Cutting a C₂₂H₁₆ hydrocarbon with four hexagons into fragments: lower bounds in the Hubbard model

The molecule is C₂₂H₁₆, with the SMILES C=Cc1cc2c(ccc3ccccc32)cc1-c1ccccc1. Its 22 carbons, numbered in that order, have one π orbital each, and the 25 bonds are 1–2–…–14, 15–16–…–22, 3–16, 5–14, 6–15, 9–14 and 17–22. The Hamiltonian is H = −t Σ hᵢⱼ + U Σ nᵢ↑nᵢ↓, where hᵢⱼ = Σσ (c†ᵢσ cⱼσ + h.c.) hops along a bond. Here t = 1 and U = 4, so energies are in units of t.

We bound E₀, the lowest energy of this finite lattice model with 22 π electrons, using interacting pieces of at most six atoms.

Bounds are rounded outwards (lower ones down, upper ones up, after a tiny safety margin that can shift even round values), unless marked “about”. Gaps and percentages come from the printed numbers.

From above, the best determinant found, which breaks spin symmetry with |n↑ − n↓| up to 0.87, gives −11.541 and a matrix-product state of bond dimension 300 gives E₀ ≤ −14.211, with a hopping energy of −24.4. For a lower bound, put xᵢ = nᵢ − 1 and qᵢ = xᵢ²/2. Since Σxᵢ = 0, the on-site terms equal 4Σqᵢ. If H is cut into pieces, E₀ is at least the sum of their lowest eigenvalues, each taken over all electron numbers N and spins S (Anderson's bound).

Start with the bonds. Each term is shared equally among those of the 25 pieces that contain it. Like pieces share a row.

piece | how many | N, S | energy ≥
−h₁₂ + 4q₁ + 2q₂ | 1 | 2, 0 | −1.0001
−h₂₃ + 2q₂ + (4/3)q₃ | 11 | 2, 0 | −1.3334
−h₃,₁₆ + (4/3)(q₃ + q₁₆) | 5 | 2, 0 | −1.4416
−h₇₈ + 2(q₇ + q₈) | 8 | 2, 0 | −1.2361

So E₀ ≥ −1.0001 − 11×1.3334 − 5×1.4416 − 8×1.2361 = −32.7643. The pieces' ground states disagree: ⟨q₂⟩ is 0.100 in {1, 2} but 0.154 in {2, 3} (the symmetry-averaged trial state has 0.098). Moving a little of a term to the piece where it contributes the higher energy raises the sum.

The next table tunes the shares, then adds a free-electron piece that spans the whole graph (its minimum is −Σ|one-electron levels|), and then lets overlapping pieces trade terms Sᵢ·Sⱼ, xᵢxⱼ and longer hops that cancel in the sum. A piece that lies inside a larger one is dropped. A linking piece is a bond that those rings miss, with its neighbours if that makes at most six.

pieces | how many | atoms in each | equal | tuned | free piece | trades | gap/hopping energy | seconds
bonds | 25 | 2 | −32.77 | −32.63 | −24.85 | −24.85 | 44% | 5.1
stars (an atom and its neighbours) | 21 | 3–4 | −19.64 | −17.13 | −17.13 | −17.04 | 12% | 8.0
connected triples | 35 | 3 | −21.63 | −19.59 | −19.18 | −19.15 | 20% | 18
hexagons with linking pieces | 6 | 5–6 | −17.81 | −16.94 | −16.78 | −16.59 | 9.8% | 23
connected sets of four | 57 | 4 | −21.43 | −16.74 | −16.74 | −16.18 | 8.1% | 100
bonds with all their neighbours | 24 | 4–6 | −19.30 | −16.31 | −16.31 | −15.71 | 6.1% | 80

For the bonds with all their neighbours, the three steps remove 59%, 0% and 12% of the equal shares' gap. The connected sets of four end above the hexagons with linking pieces, although the latter have up to six atoms. Without the free piece, the tuned bonds do worse than simply dropping U, which gives about −30.27.

Here is a whole certificate on the hexagons with linking pieces, with the shares from the column “free piece” rounded. A piece's slack is its mean in the trial state less its bound.

piece | copies | N, S | energy ≥ | slack
−(h₁₂ + h₂₃) − 0.5(h₃₄ + h₃,₁₆) + 4(q₁ + q₂) + 3.8q₃ + 0.6q₄ − 0.2q₁₆ | 1 | 5, 1/2 | −1.882 | 0.144
−0.4(h₃₄ + h₅₆) − 0.8h₄₅ − 0.9h₆,₁₅ − 0.5h₁₅,₁₆ + 3.4q₄ + 2.5q₅ + 2.2q₆ + 3.8q₁₅ − 0.1q₁₆ | 1 | 6, 0 | −2.003 | 0.474
−0.5(h₃,₁₆ + h₁₅,₁₆) − h₁₆,₁₇ − 0.6(h₁₇,₁₈ + h₁₇,₂₂) + 0.2(q₃ + q₁₅) + 4.3q₁₆ + 4q₁₇ + 0.4(q₁₈ + q₂₂) | 1 | 6, 0 | −1.938 | 0.332
−0.4h₅₆ − 0.5(h₅,₁₄ + h₉,₁₄) − 0.9(h₆₇ + h₈₉) − h₇₈ + 1.5q₅ + 1.8q₆ + 4(q₇ + q₈) + 2.2q₉ + 2.3q₁₄ | 1 | 6, 0 | −2.747 | 0.754
−0.9h₉,₁₀ − 0.3h₉,₁₄ − (h₁₀,₁₁ + h₁₁,₁₂ + h₁₂,₁₃) − 0.7h₁₃,₁₄ + 1.8q₉ + 4(q₁₀ + q₁₁ + q₁₂ + q₁₃) + 1.7q₁₄ | 1 | 6, 0 | −3.071 | 0.309
−0.4(h₁₇,₁₈ + h₁₇,₂₂) − (h₁₈,₁₉ + h₁₉,₂₀ + h₂₀,₂₁ + h₂₁,₂₂) + 3.6(q₁₈ + q₂₂) + 4(q₁₉ + q₂₀ + q₂₁) | 1 | 6, 0 | −2.979 | 0.083
−0.1(h₃₄ + h₆₇ + h₆,₁₅ + h₈₉ + h₉,₁₀) − 0.2(h₄₅ + h₅₆ + h₉,₁₄) − 0.5h₅,₁₄ − 0.3h₁₃,₁₄ | 1 | free | −2.209 | 0.521

So E₀ ≥ −1.882 − 2.003 − 1.938 − 2.747 − 3.071 − 2.979 − 2.209 = −16.829. The slacks add up to 2.617, which is this certificate's gap up to rounding, and 29% of that lies in the piece on {5, 6, 7, 8, 9, 14}. The best entry in the table of all the cuts gives −15.71 ≤ E₀ ≤ −14.211.